The hyperfine ground state of a manganese ion with 27 nuclei

A spin 5/2, S₁, has H = Σ A S₁·I (model values, MHz) with 12 × ¹⁴N (I = 1, A = 30), 2 × ³⁵Cl (I = 3/2, A = 24), 12 × ¹H (I = 1/2, A = 20) and 1 × ⁵⁵Mn (I = 5/2, A = −50). Bound the lowest energy E₀.

Bounds are rounded outwards (lower ones down, upper ones up), term by term in the sums for δ. Errors come from the printed bounds.

E₀ is at least the sum of the minima of H's parts, and for spins a ≤ b a dot product lies between −a(b+1) and ab. Nucleus by nucleus, E₀ ≥ −12×30×1×(5/2 + 1) − 2×24×(3/2)×(5/2 + 1) − 12×20×(1/2)×(5/2 + 1) − 50×(5/2)×(5/2) = −2244.5.

Call the groups' total spins S₂ to S₅. A star of bonds has no sign problem, so by Perron–Frobenius the ground state has each at its largest size, K = 12×1 = 12 for S₂, 2×3/2 = 3 for S₃, 12×1/2 = 6 for S₄ and 5/2 for S₅. Lieb–Mattis gives its total spin, S = |12 + 3 + 6 − 5/2 − 5/2| = 16. The collinear state gives E₀ ≤ −(5/2)×(30×12 + 24×3 + 20×6 + 50×5/2) = −1692.5, and group by group E₀ ≥ −30×(5/2)×(12 + 1) − 24×(5/2)×(3 + 1) − 20×(5/2)×(6 + 1) − 50×(5/2)×(5/2) = −1877.5.

Slice the couplings into nested layers, each with one coupling to a sum of spins S(…):
  6 S₁·S₂ ≥ −6×(5/2)×(12 + 1) = −195
  4 S₁·S(2,3) ≥ −4×(5/2)×(15 + 1) = −160
  20 S₁·S(2,3,4) ≥ −20×(5/2)×(21 + 1) = −1100
  −50 S₁·S₅ ≥ −50×(5/2)×(5/2) = −312.5
So E₀ ≥ −1767.5.

The negative couplings give at least −312.5, and the positive ones can be treated better. Split S₁ into 5 spins 1/2, and minimize each alone. For spin 1/2 and A > 0 the ground state has every group up and the central spin down, mixed with single flip-flops. Its energy is −ΣAK/2 − δ, where the secular equation reads δ = Σ A²K/(2ΣAK + 2δ − A). Here 2ΣAK = 1104 and A²K = 30²×12 = 10800, 24²×3 = 1728, 20²×6 = 2400. The right side falls with δ, so upper and lower bounds alternate, starting from half the largest A:
  δ ≤ 15 gives δ ≥ 10800/1104 + 1728/1110 + 2400/1114 ≥ 9.78 + 1.55 + 2.15 = 13.48
  δ ≥ 13.48 gives δ ≤ 10800/1100.96 + 1728/1106.96 + 2400/1110.96 ≤ 9.81 + 1.57 + 2.17 = 13.55
So E₀ ≥ −312.5 − 5×(1104/4 + 13.55) = −1760.25.

From above, couple spins of sizes a and b to c (a ⊗ b → c), step by step. In a coupled state Sᵢ acts as gᵢS(X) (projection theorem), with g = 1 at first. Joining X to Y adds the energy G times the product S(X)·S(Y), where G = Σ A gᵢgⱼ over the bonds between them:
  Align S(1,5) to 5: g = 1/2, inner bonds −50×6.25 = −312.5.
  Align S(2,3,4) to 21: g = 1/7 for spin 3, 2/7 for spin 6 and 4/7 for spin 12.
  S(1,5) with S(2,3,4), 5 ⊗ 21 → 16: product (272 − 30 − 462)/2 = −110, G = 30×(1/2)×(4/7) + 24×(1/7)×(1/2) + 20×(2/7)×(1/2) = 92/7, energy −10120/7.
So E₀ ≤ −312.5 − 10120/7 = −24615/14, with S = 16.

Diagonalizing 826 states certifies −1759.84 ≤ E₀ ≤ −1759.83 MHz. Measured from the upper end, and relative to the 67.33 that it gains below the collinear state, the errors are 720% for nuclei, 175% for groups, 11% for layers, 0.62% for δ and 2.4% for the coupled state. At total Sᶻ = 16, ⟨Sᶻ⟩ ≈ −2.349 for S₁, 11.797 for S₂, 2.962 for S₃, 5.941 for S₄ and −2.351 for S₅.